Interstitial ordering on the hexagonal lattice of chains, with a hard core, V₄ and V₅

The infinite hexagonal lattice of chains consists of the integer points (x, y, z), with metric R² = 3x² + 3xy + 3y² + 2z². Each site has an occupation n = 0 or 1, and H = Σ V nᵢnⱼ, counting each pair once, with couplings labelled by symmetry class. No two particles may form a pair of class 1, 2 or 3. The particles model guest atoms in the octahedral holes of an hcp metal, ignoring any lower symmetry of the host.

class | R² | example | pairs per site
1 | 2 | (0,0,0) to (0,0,1) | 1
2 | 3 | (0,0,0) to (1,0,0) | 3
3 | 5 | (0,0,0) to (1,0,1) | 6
4 | 8 | (0,0,0) to (0,0,2) | 1
5 | 9 | (0,0,0) to (1,1,0) | 3

Bound the least energy per site E₀ at each filling θ from 0 to close packing, for (V₄, V₅) = (−1, 1) and (4, 1).

With spatial averages θ = ⟨n⟩ and P = ⟨nᵢnⱼ⟩, the energy per site is E = V₄P₄ + 3V₅P₅. An inequality that holds in every state of a small cluster can be averaged over all the cluster's symmetry images. That makes it a linear constraint on these moments in any configuration, periodic or not. Below, a, b, c, … are the values on a cluster's sites, in order, and brackets give the classes of their pairs. Coexisting domains of two structures attain the chord between their points (θ, E). Kanamori's method proves a chord to be E₀ by writing E minus the chord as a sum of nonnegative terms.

For (−1, 1), E = −P₄ + 3P₅. A search of periodic cells suggests these structures, with moments (θ, P₄, P₅):
I: the empty lattice; (0, 0, 0); E = 0
II: particles only at (0,0,0), with periods (0,0,2), (2,0,0), (0,2,0) (8-site cell); (1/8, 1/8, 0); E = −1/8
III: particles only where x − y + 3z ≡ 0 mod 6 (6-site cell); (1/6, 1/6, 1/18); E = 0

On the pair a (0,0,0), b (0,0,2) [in class 4], L₁ = ⟨b(1−a)⟩ = θ − P₄ ≥ 0.
Chord I–II is exact, as E + θ = L₁ + 3P₅ ≥ 0.
On the 12-site cluster a (1,−1,0), b (2,−1,0), c (0,0,0), d (1,0,0), e (2,0,0), f (0,1,0), g (1,1,0), k (0,0,1), l (1,0,1), m (2,0,1), o (0,1,1), p (1,1,1), add these lines, whose means follow the arrows:
  −(c + d + e + f + g + l + o + p) → −8θ
  af + bg + cg + ef + kp + mo → 6P₅
  cp + eo − (am + bk) → 0, in a further class 6′, with R² = 11
  ce − km → 0, in a further class 7, with R² = 12
Over 45 allowed states the least sum is −1, so L₂ = 1 − 8θ + 6P₅ ≥ 0.
Chord II–III is exact, as E − (3θ − 1/2) = L₁ + (1/2)L₂ ≥ 0.
On a (0,0,0), b (1,0,0), c (0,1,0), d (0,0,1), e (1,0,1), f (0,1,1) [all pairs excluded], only one particle fits, so L₃ = 1 − 6θ ≥ 0.
Also 1/6 − θ = (1/6)L₃, so III is close-packed.

So at chemical potential μ the ground state has θ = 1/8 for −1 < μ < 3. A linear program at fixed θ also bounds E₀, starting from the range that the one-site moment leaves each term alone (Fréchet's inequalities). The table gives its bound at the θ of II and III as larger clusters are admitted, and the worst gap there, relative to |E| = 1/8 of II.

θ | 1/8 | 1/6 | gap
each term alone (Fréchet) | −1/8 | −1/6 | 133%
plus L on ≤ 6 sites | −1/8 | −1/6 | 133%
plus L on ≤ 12 sites | −1/8 | 0 | 0

For (4, 1), E = 4P₄ + 3P₅. The candidates are:
I: θ = 0, E = 0
IV: particles only at (0,0,0), with periods (1,0,2), (−1,0,2), (0,2,0) (8-site cell); (1/8, 0, 0); E = 0
V: particles only where 3x − y + 2z ≡ 0 mod 7 (7-site cell); (1/7, 0, 1/21); E = 1/7
VI: particles only where 2x − 2y − z ≡ 0 mod 6 (6-site cell); (1/6, 0, 1/6); E = 1/2

Chord I–IV is exact, as E = 4P₄ + 3P₅ ≥ 0.
On a (0,0,0), b (1,0,0), c (2,0,0), d (0,1,0), e (1,1,0), f (1,−1,1), g (2,−1,1), k (0,0,1), l (1,0,1), m (2,0,1), o (0,1,1), p (1,1,1), r (0,2,1), s (0,0,2), t (1,0,2), u (2,0,2), v (0,1,2), w (1,1,2), add:
  f + g − (a + c + d + e + k + m + s + u + v + w) − 2(l + o + p + r) → −16θ
  as + cu + dv + ew → 4P₄
  2lr + ae + cd + kp + mo + sw + uv − (fm + gk) → 6P₅
  av + cw + ds + eu − (bv + bw + dt + et) → 0, in a further class 6, with R² = 11
  ap + co + ou + ps − (ag + cf + fu + gs) → 0, in class 6′
  kr + mr − (fp + go) → 0, in class 7
  ar + cr + rs + ru − (dg + ef + fw + gv) → 0, in a further class 8, with R² = 14
Over 226 allowed states the least sum is −2, so L₄ = 1 − 8θ + 2P₄ + 3P₅ ≥ 0.
Chord IV–V is exact, as E − (8θ − 1) = L₄ + 2P₄ ≥ 0.
On a (1,0,−1), b (0,1,−1), c (1,1,−1), d (0,0,0), e (1,0,0), f (2,0,0), g (0,1,0), k (1,1,0), l (0,2,0), m (0,0,1), o (1,0,1), p (2,0,1), r (0,1,1), s (1,1,1), t (0,2,1), u (1,0,2), v (0,1,2), w (1,1,2), add:
  −(a + b + c + d + f + l + m + p + t + u + v + w) − 3(e + g + k + o + r + s) → −30θ
  ao + br + cs + eu + gv + kw → 6P₄
  dk + el + fg + ms + ot + pr → 6P₅
Over 192 allowed states the least sum is −4, so L₅ = 2 − 15θ + 3P₄ + 3P₅ ≥ 0.
Chord V–VI is exact, as E − (15θ − 2) = L₅ + P₄ ≥ 0.
So θ = 1/8 for 0 < μ < 8 and θ = 1/7 for 8 < μ < 15. At θ = 1/6 the linear program's bound, with Fréchet's inequalities always kept, drops from 1/2 to 1/3 without L₅. No other single L matters there.

The searches whose results were kept took 0.7 s, with candidate clusters and inequalities already listed.